The transverse-field Ising model on a centred octahedron, at Γ = 0.5

With Pauli matrices on 7 sites, H = C − Γ Σ Xᵢ and C = Σ J ZᵢZⱼ over 18 bonds:
J = 1 on the path 1–2–…–7, 1–3, 1–4, 1–5, 1–7, 2–5, 2–6, 2–7, 3–6, 3–7, 4–6, 4–7, 5–7
Bound the lowest energy E₀.

Bounds are rounded outwards (lower ones down, upper ones up), and the values g(b) are rounded down before they are summed. Errors come from the printed bounds.

C is least, −6, in 6 configurations, such as {2,3,4,5} down, which frustrates 1–7, 2–3, 2–5, 3–4, 4–5, 6–7. So −6 − 7×0.5 = −9.5 ≤ E₀ ≤ −6. Give each site half of its bonds' energy, of size at most ½Σ|J|. Xᵢ anticommutes with that, so E₀ ≥ −6×√(0.5² + 2.5²) − √(0.5² + 3²) ≥ −18.339. That ignores frustration. Sharing out only 0.05C, and bounding the rest by C's minimum, E₀ ≥ −0.95×6 − 6×√(0.5² + 0.125²) − √(0.5² + 0.15²) ≥ −9.315.

No off-diagonal element is positive, so E₀ ≥ min Hψ/ψ over configurations, for any ψ > 0 (Barta). Take ψ = r^(C/2) with r = 0.68. If flipping site i raises C by 2bᵢ, then Hψ/ψ = Σ g(bᵢ) with g(b) = −b/2 − 0.5×0.68ᵇ, which is at least −3.05 at b = 6, −2.573 at 5, −2.107 at 4, −1.658 at 3, −1.232 at 2, −0.84 at 1, −0.5 at 0, −0.236 at −1, −0.082 at −2, −0.091 at −3, −0.339 at −4, −0.939 at −5, −2.058 at −6. The worst configuration at each value of C:
C | configurations | down spins of the worst | Hψ/ψ
−6 | 6 | {2,3,4,5} | 2g(3) + g(2) + 4g(1) ≥ −7.908
−4 | 24 | {1,2,4} | 2g(3) + 3g(1) + g(0) + g(−1) ≥ −6.572
−2 | 30 | {2,4} | 2g(5) + 4g(−1) + g(−2) ≥ −6.172
0 | 28 | {1…5} | g(4) + g(3) + 4g(−1) + g(−3) ≥ −4.8
2 | 24 | {1,2} | 2g(3) + 2g(−1) + g(−2) + 2g(−3) ≥ −4.052
6 | 2 | {1…6} | g(6) + 6g(−3) ≥ −3.596
8 | 12 | {1} | g(5) + 4g(−3) + g(−4) + g(−5) ≥ −4.215
18 | 2 | {} | 6g(−5) + g(−6) ≥ −7.692
So Barta's bound is E₀ ≥ −7.908.

The eigenvector certifies −6.87200 ≤ E₀ ≤ −6.87199. It has mean X ≈ 0.52, and weight ≈ 0.64 on the 6 minima of C. Optimized Barta and Rayleigh bounds, with sizes counted after symmetry, and errors from that upper end relative to the 0.87199 that it gains below −6:
  log ψ ∝ C (1 parameter): −7.902 (118%) and −6.746 (14%)
  a weight per bond (2 parameters): −7.879 (115%) and −6.746 (14%)
  + ZᵢZⱼ at distance 2 (3 parameters): −7.066 (22%) and −6.857 (1.7%)
  + any function of each bᵢ (8 parameters): −6.896 (2.8%) and −6.87193 (<0.01%)
Minimizing ⟨H⟩ subject only to ⟨O†O⟩ ≥ 0 needs no enumeration. It gives −7.404 (61%; 11 moments) with O spanned by 1 and single Paulis, −7.236 (42%; 20 moments) with bond ZZ too and −6.8751 (0.36%; 74 moments, 0.4 s) with all bond strings.

The two simple lower bounds at other fields, each retuned, with wC shared out among the sites and the rest bounded by C's minimum:
Γ | w | anticommutation ≥ | r | Barta ≥ | E₀ ≤
0.25 | 0.05 | −7.67 | 0.6 | −6.80 | −6.19
1 | 0.15 | −12.61 | 0.762 | −10.52 | −9.25
3 | 0.4 | −25.81 | 0.8785 | −22.93 | −22.03
10 | 1 | −72.29 | 0.955 | −70.74 | −70.38